A two-dimensional donor with Rashba and Dresselhaus couplings, in an in-plane Zeeman field

In effective atomic units, H = ½p² − 2σ_yp_x − 0.25σ_x − 1/r, with Pauli matrices σ. The Rashba and Dresselhaus constants are 1 and −1, with x along [110]. Enclose E, the lowest level with odd parity under x → −x combined with σ_x, in the 2D continuum.

Bounds, including intermediate ones, are rounded outwards (lower ones down, upper ones up). Gaps and percentages come from the printed numbers.

Without the attraction, H₀ has the lowest band ½p² − √((2p_x)² + 0.25²). At its minimum the spin makes an angle with the field whose cosine is 0.0625, and the energy is E₀ = −2²/2 − 0.25²/8 = −257/128. Below, a label (m, spin) stands for its normalized projection on the mirror sector, so that m = 0 with ↑ has the spinor (|↑⟩ − |↓⟩)/√2.

Absorbing the coupling into a matrix gauge field costs at most 4/2, so the diamagnetic inequality gives E ≥ −2 − 2 − 0.25 = −4.25. Giving 0.25p² to the attraction puts its lowest level in this sector, n = 1/2, at −2/0.5. Then the band of H₀ − 0.25p² starts at −2²/1 − 0.5·0.25²/8 ≥ −4.004. Together, E ≥ −8.004. From above, the trial function e^(−λr) with n, m, spin = 1/2, 0, ↑ has ⟨H⟩ = 0.5λ² − 2λ + 0.25, and λ = 2 gives E ≤ −1.75.

To prove E ≥ ε, show that H − ε has no negative eigenvalue. For a share t of the kinetic energy, write H − ε = [t(p² + λ²)/2 − 1/r] + W. The bracket is diagonal in the Sturmians, which are Coulomb functions with the common exponent λ and ⟨1/r⟩ = 1. Its entries are tλn − 1, with n = radial nodes + |m| + ½, so only the first few are negative. If W ≥ 0, then W ≥ WP(PWP)⁻¹PW for any projector P (Aronszajn), and with P on a few Sturmians that leaves a finite matrix. For one function φ, with w = ⟨s, Wφ⟩ on each Sturmian s, the determinant changes sign, so that one negative eigenvalue is lifted, if ⟨φ, Wφ⟩ + Σw²/(tλn − 1) < 0. Sturmians left out of a table have w = 0.

Take t = 0.38, λ = 3 and ε = −5. Then the band of H₀ − 0.19p² starts at −2²/1.24 − 0.62·0.25²/8 ≥ −3.23066. That is at least ε + tλ²/2 = −3.29, so W ≥ 0. For the single Sturmian φ with n, m, spin = 1/2, 0, ↑,
  Wφ = [0.93/r + 0.5 − 2σ_yp_x − 0.25σ_x]φ.
The table has each operator's element between s and φ at λ = 1. By scaling, w is their sum with the weights 0.5/3 ≈ 0.16667, −2 and −0.25/3 ≈ −0.083333, plus 0.93 for s = φ.
s (n, m, spin) | overlap | σ_yp_x | σ_x | w | tλn − 1 | w²/(tλn − 1)
1/2, 0, ↑ | 1/2 | 0 | −1/2 | 1.055 | −0.43 | −2.588
3/2, 0, ↑ | −1/2 | 0 | 1/2 | −0.1250 | 0.71 | 0.02201
3/2, 1, ↑ | 0 | −√2/4 | 0 | 0.7071 | 0.71 | 0.7042
3/2, 1, ↓ | 0 | −√2/4 | 0 | 0.7071 | 0.71 | 0.7042
The last column and ⟨φ, Wφ⟩ = 1.055 add up to −0.10 < 0. That lifts the bracket's only negative entry, so E ≥ −5.

A mixture φ = Σ c·s does better, at t = 0.29, λ = 3 and ε = −4.3. Then the band of H₀ − 0.145p² starts at −2²/1.42 − 0.71·0.25²/8 ≥ −2.82245. That covers ε + tλ²/2 = −2.995. With ⟨X⟩ for ⟨s, Xφ⟩ at λ = 3,
  w = ⟨s, Wφ⟩ = 2.13·n·c − 0.2⟨1⟩ − 2⟨σ_yp_x⟩ − 0.25⟨σ_x⟩.
s (n, m, spin) | c | ⟨1⟩ | ⟨σ_yp_x⟩ | ⟨σ_x⟩ | w | tλn − 1 | w²/(tλn − 1)
1/2, 0, ↑ | 5 | 0.83333 | 0.70711 | −0.83333 | 3.9524 | −0.565 | −27.649
3/2, 0, ↑ | 0 | −0.83333 | 0 | 0.83333 | −0.041667 | 0.305 | 0.00569
3/2, 1, ↑ | −1 | −0.500000 | −1.76777 | −0.500000 | 0.56554 | 0.305 | 1.0486
3/2, 1, ↓ | −1 | −0.500000 | −1.76777 | −0.500000 | 0.56554 | 0.305 | 1.0486
5/2, 0, ↑ | 0 | 0 | −0.70711 | 0 | 1.4142 | 1.175 | 1.7021
5/2, 1, ↑ | 0 | 0.28868 | 0 | 0.28868 | −0.12991 | 1.175 | 0.0144
5/2, 1, ↓ | 0 | 0.28868 | 0 | 0.28868 | −0.12991 | 1.175 | 0.0144
5/2, 2, ↑ | 0 | 0 | −0.86603 | 0 | 1.7321 | 1.175 | 2.5533
5/2, 2, ↓ | 0 | 0 | 0.86603 | 0 | −1.7321 | 1.175 | 2.5533
Here Σ cw = 18.63 and the last column sums to −18.71. Their total is negative, so E ≥ −4.3.

Now P takes all Sturmians with n ≤ N. The upper bound is Rayleigh–Ritz's in the same shells, with its own λ, and both are checked in interval arithmetic.
N | functions | λ | t | lower | upper | gap/binding | seconds, given λ
1/2 | 1 | 3 | 0.38 | −5.0 | −1.7 | 1.7 | 0.009
3/2 | 4 | 2.9 | 0.31 | −4.22 | −3.43 | 0.41 | 0.009
5/2 | 9 | 2.9 | 0.28 | −3.994 | −3.81 | 0.096 | 0.009
9/2 | 25 | 2.9 | 0.275 | −3.9231 | −3.9142 | 0.0047 | 0.01
13/2 | 49 | 2.9 | 0.274 | −3.91992 | −3.91953 | 2.0e-4 | 0.02
19/2 | 100 | 2.9 | 0.274 | −3.9197805 | −3.9197772 | 1.7e-6 | 0.03
27/2 | 196 | 2.9 | 0.27 | −3.9197793432 | −3.9197793385 | 2.5e-9 | 0.04
The binding energy obeys 1.9119668385 ≤ E₀ − E ≤ 1.9119668432, and relative gaps use its lower end. The earlier lower bounds fall short of the best upper one by 17% (diamagnetic inequality), 214% (shared kinetic energy), 56% (one-function projection) and 20% (mixture).

Perturbation theory from −2 adds 0.25 at first order, and −2 (|m| = 1) at second order. Its total, −3.750, is above the best upper bound by 8.9% of the binding energy.

Keeping only the lowest angular momenta, at N = 13/2 and the same λ, with t searched afresh:
max abs(m) | its weight in ψ at N = 27/2 (uncertified) | lower | upper
0 | 0.5711 | −4.92 | −1.7
1 | 0.3399 | −4.21 | −3.54
2 | 0.0697 | −3.978 | −3.846
3 | 0.0156 | −3.932 | −3.905
4 | 0.0029 | −3.9222 | −3.9168

The best Ritz function's moments (uncertified), with the first trial's in brackets, are ⟨1/r⟩ ≈ 3.86 (4.00), ⟨r⟩ ≈ 0.520 (0.500), ⟨σ_yp_x⟩ ≈ 2.06 (0) and ⟨σ_x⟩ ≈ −0.288 (−1.00).

Other levels, bounded the same way:
sector | level | lower | upper | level − E ≥ | ≤
even mirror parity | 1 | −4.0963 | −4.0962 | −0.1766 | −0.1764

Varying a factor on the coupling:
factor | E₀ | binding at least | at most
0.3 | −0.2668 | 1.7001 | 1.7002
0.7 | −0.9959 | 1.8575 | 1.8576
1 | −257/128 | 1.9119 | 1.9120
1.4 | −3.924 | 1.9516 | 1.9517